Pairing of 12 active electrons in shells of a circular disc: quasi-spin bounds

Above four frozen levels, the model keeps five levels at ε = 0, 0.8, 1.7, 3, 3.4 (in model units), with room for Ω = 2, 2, 2, 2, 1 time-reversed pairs. All 12 electrons are paired (seniority 0). With p_j pairs in level j, and S₊ = Σ S_j₊ creating a pair in any state,
H = 1.6 p₂ + 3.4 p₃ + 6 p₄ + 6.8 p₅ − G S₊S₋, G = 0.2.
Bound the lowest energy E in this sector.

Bounds are rounded outwards (lower ones down, upper ones up), and the terms that go into them to the safe side. Gaps come from the printed numbers, unless stated otherwise.

The levels are quasi-spins 1, 1, 1, 1, 1/2, with S_j₊S_j₋ = p_j(Ω_j − p_j + 1). The Fermi sea p = (2, 2, 2, 0, 0) gives E ≤ 10 − 0.2·(2·1 + 2·1 + 2·1) = 8.8. The total quasi-spin is ≤ 9/2, so its Casimir gives S₊S₋ ≤ 6·4 = 24 and E ≥ 10 − 0.2·24 = 5.2. The state φ that attains 24 fills each level to 2/3, and has energy (2/3)·28.8 − 4.8 ≤ 14.4000.

Schur complement. The state φ draws 6 of 9 places without replacement, so its energy variance is (6·3/8)·[146.48/9 − (28.8/9)²] ≤ 13.58. Orthogonal to φ the quasi-spin is ≤ 7/2, so S₊S₋ ≤ 5·3 and H ≥ 10 − 0.2·15 = 7. The lower root of (14.4 − E)(7 − E) = 13.58 gives E ≥ 5.4779.

Cauchy–Schwarz. Here the hole ordering S₊S₋ = S₋S₊ + 3 does better. With weights w = 0.067, 0.091, 0.154, 0.403, 0.285 of sum 1, S₋S₊ ≤ Σ S_j₋S_j₊/w_j, so H ≥ Σ f_j(p_j) − 0.6 with convex f_j:
f₁ = −(0.2/0.067)(p + 1)(2 − p), increments 0, 5.9701
f₂ = 1.6 p − (0.2/0.091)(p + 1)(2 − p), increments 1.6000, 5.9956
f₃ = 3.4 p − (0.2/0.154)(p + 1)(2 − p), increments 3.4000, 5.9974
f₄ = 6 p − (0.2/0.403)(p + 1)(2 − p), increments 6.0000, 6.9926
f₅ = 6.8 p − (0.2/0.285)(p + 1)(1 − p), increments 7.5018
The 6 smallest increments end at 5.9974 (next: 6.0000) and give p = (2, 2, 2, 0, 0), so E ≥ 0 + 3.2 + 6.8 − 0.99256 − 0.70176 − 0.6 ≥ 7.7056.

Two-level pieces. Write H as a sum of four pieces, each with one step of the spectrum and a share of G, so that E is at least the sum of their minima. With q pairs above level k, a piece is tridiagonal in q, for two quasi-spins that Perron–Frobenius makes maximal.
k | piece | quasi-spins | q | lowest ≥
1 | 1.6 q − 0.0002 S₊S₋ | 1, 7/2 | 4 to 6 | 6.39639
2 | 1.8 q − 0.0142 S₊S₋ | 2, 5/2 | 2 to 5 | 3.42547
3 | 2.6 q − 0.1854 S₊S₋ | 3, 3/2 | 0 to 3 | −1.56332
4 | 0.8 q − 0.0002 S₊S₋ | 4, 1/2 | 0 to 1 | −0.00361
Piece 1 has diagonal (6.3964, 7.9966, 9.5976) and off-diagonal −0.0002·(√30, √24). Shifted by −6.39639, its pivots are 1.00×10⁻⁵, 1.48, 3.2 > 0.
Piece 2 has diagonal (3.4296, 5.187, 7.0012, 8.8722) and off-diagonal −0.0142·(6, √48, √30). Shifted by −3.42547, its pivots are 0.00413, 0.00389, 1.09, 5.4 > 0.
Piece 4 has diagonal (−0.0036, 0.7958) and off-diagonal −0.0002·(√18). Shifted by 0.00361, its pivots are 1.00×10⁻⁵, 0.73 > 0.
Summing all four, E ≥ 8.2549.

Pair vibrations (RPA). Close the lowest three levels, with six pairs and energy 10. Let b = S_j₋/√Ω_j above and S_j₊/√Ω_j below. Then b†b is at most the number of excitations and [b, b†] ≤ 1, so Bogoliubov's sum of squares for true bosons, if stable, still bounds H from below. The modes solve
2/z + 2/(z − 1.6) + 2/(z − 3.4) + 2/(6 − z) + 1/(6.8 − z) = 1/0.2.
At z = 4.30229 the left side is at most 0.464869 + 0.740114 + 2.216583 + 1.178058 + 0.400367 < 1/0.2, so this chemical potential is stable, and the roots below that are ≤ 0.29949, 2.02114 and 4.30229. Their shifts from the closed levels give the zero-point energy, so E ≥ 10 − (0.29949 − 0) − (2.02114 − 1.6) − (4.30229 − 3.4) ≥ 8.3770.

The projected BCS state (S₁₊ + 0.74 S₂₊ + 0.45 S₃₊ + 0.052 S₄₊ + 0.041 S₅₊)⁶|0⟩/6! has a squared norm of about 0.0137, the t⁶ coefficient of (1 + t)² (1 + 0.5476 t)² (1 + 0.2025 t)² (1 + 0.002704 t)² (1 + 0.001681 t). It has ⟨p⟩ ≈ 1.99, 1.98, 1.94, 0.0775, 0.0242 and, from unrounded values, Σ 2ε_j⟨p_j⟩ ≤ 10.372035 and ⟨S₊S₋⟩ ≥ 9.16651, so E ≤ 10.372035 − 0.2·9.16651 ≤ 8.53874. Barta's least and greatest local energies Hψ/ψ for a converged ψ > 0 (26 components, 20 ms) give 8.53466 ≤ E ≤ 8.53467, with ⟨p⟩ ≈ 1.99, 1.97, 1.93, 0.0819, 0.0253. That upper bound is a gain of 0.26533 on the sea, of which this projected state misses 1.5%.

The column G = 0.2 gives the gap from each lower bound above to 8.53467, as a share of that gain. The other two use their own gains, and retuned, unrounded bounds.
method | G = 0.05 | G = 0.2 | G = 0.8 | time
Casimir | 7402% | 1257% | 104% | <1 ms
Schur | 14864% | 1152% | 42% | <1 ms
Cauchy–Schwarz | 1284% | 312% | 76% | 50 ms
two-level pieces | 67% | 105% | 11% | 0.1 s
bosons | 3.5% | 59% | 58% | 0.1 s